Ground-state bootstrap of coupled anharmonic modes

On the whole of ℝ², with ħ = 1, H = ½(p_x² + p_y²) + V and
  V = 0.5x² + 0.25x⁴ + 0.25y⁴ − 0.25x²y² + 0.25xy².
Bound the ground energy E₀ on both sides.

Bounds, including derived ones, are rounded outwards (lower ones down, upper ones up). Widths, growth factors and percentages come from the printed numbers, and keep two significant digits.

The ground state is invariant under y → −y. The partial derivatives of V are
  V_x = x³ − 0.5xy² + 0.25y² + x
  V_y = −0.5x²y + y³ + 0.5xy
Stationarity, ⟨[H, O]⟩ = 0, gives
  O = xp_x: ⟨p_x²⟩ = ⟨x⁴⟩ − 0.5⟨x²y²⟩ + 0.25⟨xy²⟩ + ⟨x²⟩
  O = yp_y: ⟨p_y²⟩ = −0.5⟨x²y²⟩ + ⟨y⁴⟩ + 0.5⟨xy²⟩
  O = p_x: ⟨x³⟩ − 0.5⟨xy²⟩ + 0.25⟨y²⟩ + ⟨x⟩ = 0
So E₀ = ⟨ε⟩, with ε = 0.75x⁴ − 0.75x²y² + 0.75y⁴ + 0.625xy² + x².

Every state has ⟨O†O⟩ ≥ 0, and the ground state also has ⟨O†[H, O]⟩ ≥ 0, as O cannot lower its energy. For O = ∂_x + W, with a polynomial W, these are ⟨P⟩ ≥ 0 and ⟨N⟩ ≥ 0, where
  P = xV_x + W² − W_x, N = ½V_xx − 2WV_x + 0.5|∇W|², and likewise in the other variables.

From below:
  O = ∂_x − 0.1 + x − 0.1x² + 0.3y²: P₁ = 1.01x⁴ − 0.56x²y² + 0.09y⁴ − 0.2x³ + 0.85xy² + 2.02x² − 0.06y² − 0.99
  O = ∂_y + 0.7y: P₂ = −0.5x²y² + y⁴ + 0.5xy² + 0.49y² − 0.7
  ε − 0.5P₁ − 0.5P₂ = 0.245x⁴ − 0.22x²y² + 0.205y⁴ + 0.1x³ − 0.05xy² − 0.01x² − 0.215y² + 0.845
This equals 0.75 + vᵀGv, where the positive pivots of G's Gaussian elimination show that it is a sum of squares:
  v = (y², x², x, 1), G = [0.205, −0.11, −0.025, −0.1075; −0.11, 0.245, 0.05, −0.012; −0.025, 0.05, 0.014, 0; −0.1075, −0.012, 0, 0.095], pivots ≈ 0.21, 0.19, 0.0038, 0.012
Hence E₀ ≥ 0.75.

From above:
  O = ∂_x + 1.7x: N₃ = −3.4x⁴ + 1.7x²y² − 0.85xy² − 1.9x² − 0.25y² + 1.945
  O = ∂_y + 1.8y: N₄ = 1.8x²y² − 3.6y⁴ − 1.8xy² − 0.25x² + 1.5y² + 0.25x + 1.62
  −ε − 0.4N₃ − 0.3N₄ − 0.1V_x = 0.61x⁴ − 0.47x²y² + 0.33y⁴ − 0.1x³ + 0.305xy² − 0.165x² − 0.375y² − 0.175x − 1.264
This equals −1.6 + vᵀGv:
  v = (y², x², x, 1), G = [0.33, −0.235, 0.1525, −0.1875; −0.235, 0.61, −0.05, −0.14; 0.1525, −0.05, 0.115, −0.0875; −0.1875, −0.14, −0.0875, 0.336], pivots ≈ 0.33, 0.44, 0.037, 0.026
Hence E₀ ≤ 1.6.

Give weight 1 to x and y and weight 2 to each momentum. Both conditions, for all O up to a total weight, and stationarity, for products of two such O, form a semidefinite program in the moments. Its least and greatest ⟨H⟩ bound E₀, and its duals are checked exactly. The width between the bounds is relative to the zero-point energy, E₀ − min V ≈ 0.990.

constraints | free moments | lower | upper | width | seconds
⟨V⟩ with position moments only | 8 | −0.0001 | none | — | 0.02
weight 2, without ⟨O†[H, O]⟩ ≥ 0 | 7 | 0.766 | none | — | 0.03
weight 2 (8 operators) | 10 | 0.766 | 1.454 | 0.69 | 0.04
weight 3 (16 operators) | 20 | 0.9872 | 1.019 | 0.032 | 0.07
weight 4 (30 operators) | 30 | 0.989885 | 0.99049 | 6.1×10⁻⁴ | 0.2
weight 5 (50 operators) | 48 | 0.989909634 | 0.9899110 | 1.4×10⁻⁶ | 0.6
weight 6 (80 operators) | 65 | 0.989909718 | 0.989909728 | 1.0×10⁻⁸ | 2

Trial states give E₀ ≤ 0.9949 (Hartree product) and E₀ ≤ 0.989909719 (44 oscillator states a variable). The bootstrap's upper bound passes the first at weight 4.

With constraints left out at weight 4, each bound's distance from the opposite end of the best interval, [0.989909718, 0.989909719], grows by the factor in brackets:

restriction | lower | upper
no O above weight 2 mixes variables | 0.9880 (×77) | 0.9970 (×12)
⟨O†[H, O]⟩ ≥ 0 only to weight 3, stationarity kept | 0.9872 (×110) | 1.019 (×50)
⟨O†O⟩ only to weight 3 | 0.9877 (×89) | 0.9999 (×17)
no O of weight 4 acts on x | 0.98900 (×37) | 1.002 (×21)
no O of weight 4 acts on y | 0.9878 (×85) | 1.012 (×38)

The same constraints bound other means. The further columns are uncertified.

mean of | certified at weight 4 | a loose optimum at weight 2, without ⟨O†[H, O]⟩ ≥ 0 | Hartree product state
x | [−0.07584, −0.07531] | −0.090 | −0.069
x² | [0.38266, 0.38320] | 0.48 | 0.38
y² | [0.4955, 0.4981] | 0.74 | 0.49
x²y² | [0.2066, 0.2081] | 0.36 | 0.19
x⁴ | [0.41013, 0.41083] | 0.25 | 0.40
p_x² | [0.67337, 0.67376] | 0.53 | 0.68

O = y − 0.1xy + 0.03x²y − 0.06y³ has zero mean, ⟨O[H, O]⟩ ≤ 0.4439 and ⟨O²⟩ ≥ 0.4467, so E₁ − E₀ ≤ 0.994 (diagonalization gives 0.987). The variance of y is at least 0.495, so the dipole sum rule makes its polarizability at least 4 × 0.495² ≥ 0.980. A Gaussian with variances 0.37 and 0.46, centred at (−0.06, 0), gives E₀ ≤ 1.0099, above the best upper bound by 2.0% of the zero-point energy.